The lowest band of a hard-walled channel in a stepped magnetic field

H = −∂²/∂x² + (−i∂/∂y − A(x))² + V(x) acts in the continuum strip, with ψ = 0 at x = 0 and ψ = 0 at x = 3. The field B = A′ is 0 for 0 < x < 1.5 and 2 for 1.5 < x < 3, and A(0) = 0. V is 0.5 for 0 < x < 1.5, and otherwise 0. Enclose E, the bottom of the spectrum.

Bounds are rounded outwards (lower ones down, upper ones up), and the parabolas' minima are rounded down. Gaps come from the printed numbers.

Here A = 0 and 2x − 3 in turn. For ψ = e^(iky)f(x), the potential for f is (A − k)² + V, with lowest level E(k). The commutator of the two velocities gives H ≥ B + V ≥ 0.5. Keeping some kinetic energy, H ≥ −0.84∂²/∂x² + 0.4B + V, a potential with steps 0.5 and 0.8 whose spectrum starts above 1.565.

From above, take f = 3x − x² on 0 < x < 3.
x | ∫f² | ∫f′² | ∫Af² | ∫A²f²
0 to 1.5 | 81/20 | 9/2 | 0 | 0
1.5 to 3 | 81/20 | 9/2 | 243/64 | 729/140
The best k is ⟨A⟩ ≈ 0.46875, with energy 1.1111 + 0.6429 − 0.2197 + 0.2500 (the last from V), so E ≤ 1.785.

A ranges from 0 to 3, and beyond those k the potential only rises. In between, E(k) − k² is a minimum of functions linear in k, so it's concave and lies above its chords. Fine step potentials bound E(k) at each node:
k | E(k) ≥ | parabola below E back to the last node (rounded) | its minimum
0 | 1.806 | – | –
0.3 | 1.705 | k² − 0.6367k + 1.8060 | 1.705 at 0.3
0.4 | 1.701 | k² − 0.7400k + 1.8370 | 1.700 at 0.37
0.8 | 1.828 | k² − 0.8825k + 1.8940 | 1.699 at 0.44
3 | 5.922 | k² − 1.9391k + 2.7393 | 1.799 at 0.97
The weakest stretch, 0.4 to 0.8, gives E ≥ 1.699.

Finite elements at k = 0.373 give E ≤ 1.70148. Adding nodes where the bound is weakest, with each E(k) bounded to five places:
nodes | weakest k | lower | gap/max abs(B) | seconds
2 | 0.81 | 1.14 | 0.28 | 0.06
4 | 0.33 | 1.6971 | 0.0022 | 0.1
7 | 0.36 | 1.70137 | 5.5e-5 | 0.2
With 7 nodes, the parabolas stay above the unrounded upper bound outside [0.3, 0.4], so any minimizing k lies there.

At k = 0.373, ⟨x⟩ ≈ 1.45, ⟨(A − k)²⟩ ≈ 0.308 and E″ ≈ 1.5, and the regions hold 0.5300 and 0.4700 of the state (uncertified).